Sturmian bounds for H₇⁶⁺ as a piece of the face-centred cubic lattice

Nuclei 1–7, each of charge 1, are fixed at (0,1,1), (1,1,0), (2,0,0), (2,1,1), (2,2,0), (3,1,0) and (4,1,1), in units of 2.5/√2. An electron in ℝ³, at distances r₁, …, r₇ from them, has H = −½Δ − 1/r₁ − … − 1/r₇ in atomic units. We enclose its ground energy E.

Bounds are rounded outwards (lower ones down, upper ones up), and the ratios Mv/v up for E's lower bound and down for its upper one. Gaps and percentages of −E come from the printed bounds.

The point group C₂v makes the sites within {1,7}, {2,6} and {3,5} equivalent. The table gives the distances Rᵢⱼ, the potential of the other charges Zⱼ, and ⟨H⟩ (rounded up) in each nucleus's own 1s orbital. Distances, overlaps and matrices are shown rounded, but used unrounded.
site | to 1 | to 2 | to 3 | to 4 | to 5 | to 6 | to 7 | Σ Zⱼ/Rᵢⱼ | 1s energy
1 | 0 | 2.5 | 4.33 | 3.54 | 4.33 | 5.59 | 7.07 | 1.47 | −1.95
2 | 2.5 | 0 | 2.5 | 2.5 | 2.5 | 3.54 | 5.59 | 2.06 | −2.52
3 | 4.33 | 2.5 | 0 | 2.5 | 3.54 | 2.5 | 4.33 | 1.94 | −2.41
4 | 3.54 | 2.5 | 2.5 | 0 | 2.5 | 2.5 | 3.54 | 2.17 | −2.62
Site 4 gives E ≤ −2.62, and merging all 7 units of charge gives E ≥ −24.5.

In the inner product of −½Δ + k²/2, k/rᵢ = Σₙ Pᵢₙ/n, where Pᵢₙ projects on the n² Sturmians of shell n about site i (hydrogen orbitals, all with exponent k). So H ≥ −k²/2 exactly when K = Σ ZᵢPᵢₙ/n is at most k (Birman–Schwinger). Past shell N, replacing 1/n by 1/(N+1) raises K and gives a lower bound on E, while replacing it by 0 gives an upper bound. As Σₙ Pᵢₙ = 1, either leaves a finite matrix.

For N = 1, K ≤ 3.5 + ½Σ ZᵢPᵢ₁, and that sum's nonzero eigenvalues are those of Mᵢⱼ = S(Rᵢⱼ)Zⱼ, with the overlap S(R) = (1+kR)e^(−kR). For a positive v, the top one lies between the least and greatest (Mv)ᵢ/vᵢ (Collatz–Wielandt). At k = 4.1, S(2.5) = 0.00040 and the rest are under 0.0005. With v = 1 the greatest ratio is 1.002. So K ≤ 3.5 + 1.002/2 ≤ 4.1, and E ≥ −8.405.
For the upper bound, K ≥ Σ ZᵢPᵢ₁. At k = 1.43, S(2.5) = 0.128, S(3.54) = 0.039, S(4.33) = 0.015, S(5.59) = 0.0030 and the rest are under 0.0005. Here are M, with its columns summed over equivalent sites, and a v:
M | 1,7 | 2,6 | 3,5 | 4 | v | Mv/v
1 | 1.000 | 0.131 | 0.029 | 0.039 | 1 | 1.598
2 | 0.131 | 1.039 | 0.256 | 0.128 | 3 | 1.466
3 | 0.029 | 0.256 | 1.039 | 0.128 | 3 | 1.432
4 | 0.077 | 0.256 | 0.256 | 1 | 3 | 1.538
So K reaches 1.432 ≥ 1.43, and E ≤ −1.02245.

More shells, with k tuned, give these bounds in interval arithmetic. Only functions invariant under C₂v are needed, as the ground state is positive.
N | functions | tail 7/(N+1) | lower | upper | gap/(−E) | time
1 | 4 | 7/2 | −8.01 | −1.05 | 240% | 30 ms
2 | 15 | 7/3 | −4.54 | −1.60 | 101% | 30 ms
3 | 37 | 7/4 | −3.37 | −2.14 | 42% | 30 ms
4 | 73 | 7/5 | −3.06 | −2.49 | 20% | 40 ms
6 | 202 | 1 | −2.94 | −2.81 | 4.5% | 80 ms
8 | 430 | 7/9 | −2.915 | −2.887 | 0.96% | 0.2 s
12 | 1295 | 7/13 | −2.9080 | −2.9003 | 0.27% | 2.0 s
14 | 1988 | 7/15 | −2.9070 | −2.9022 | 0.17% | 4.6 s
From N = 8 to 14 the gap falls like N^−3.2. The upper bound passes site 4's −2.62 by N = 6. An uncertified Ritz calculation in 337 Gaussians gives −2.9052.

A cut only misprices the weight beyond it. Here, uncertified, are the N = 14 trial state's weights ⟨Pᵢₙ⟩ in percent, the Gaussians' ⟨1/rᵢ⟩ = −∂E/∂Zᵢ, and the same derivative of the N = 2 lower bound.
site | n=1 | 2 | 3 | 4 | 5 | 6 | 7 | n>7 | ⟨1/rᵢ⟩ | at N=2
1 | 0.2 | 1.1 | 5.3 | 16.1 | 27.4 | 26.3 | 14.0 | 9.6 | 0.274 | 1.01
2 | 10.4 | 18.7 | 28.3 | 26.6 | 10.9 | 1.9 | 1.0 | 2.2 | 0.550 | 1.35
3 | 7.9 | 17.5 | 30.6 | 29.4 | 10.6 | 1.0 | 0.9 | 2.1 | 0.522 | 1.30
4 | 22.5 | 30.1 | 28.5 | 14.2 | 2.1 | 1.0 | 0.5 | 1.1 | 0.729 | 1.48
So ⟨−½Δ⟩ ≈ −2.905 + 2×0.274 + 2×0.550 + 2×0.522 + 0.729 ≈ 0.52. Cutting only some sites from 8 shells to 2 drops the lower bound from −2.915 to −3.395 for {1,7} (17% of −E), −3.095 for {3,5} (6.2%), −3.090 for {2,6} (6.0%) and −2.955 for {4} (1.4%).

Changing the charge of {4}, at N = 8:
charge | E
0.25 | [−2.478, −2.446]
0.5 | [−2.607, −2.577]
0.75 | [−2.749, −2.721]
1 | [−2.915, −2.887]
1.25 | [−3.128, −3.088]
1.5 | [−3.423, −3.342]
E is concave in it, with slope −⟨1/r₄⟩. So the chords from 1 to 0.5 and 1.25 prove 0.56 ≤ ⟨1/r₄⟩ ≤ 0.964.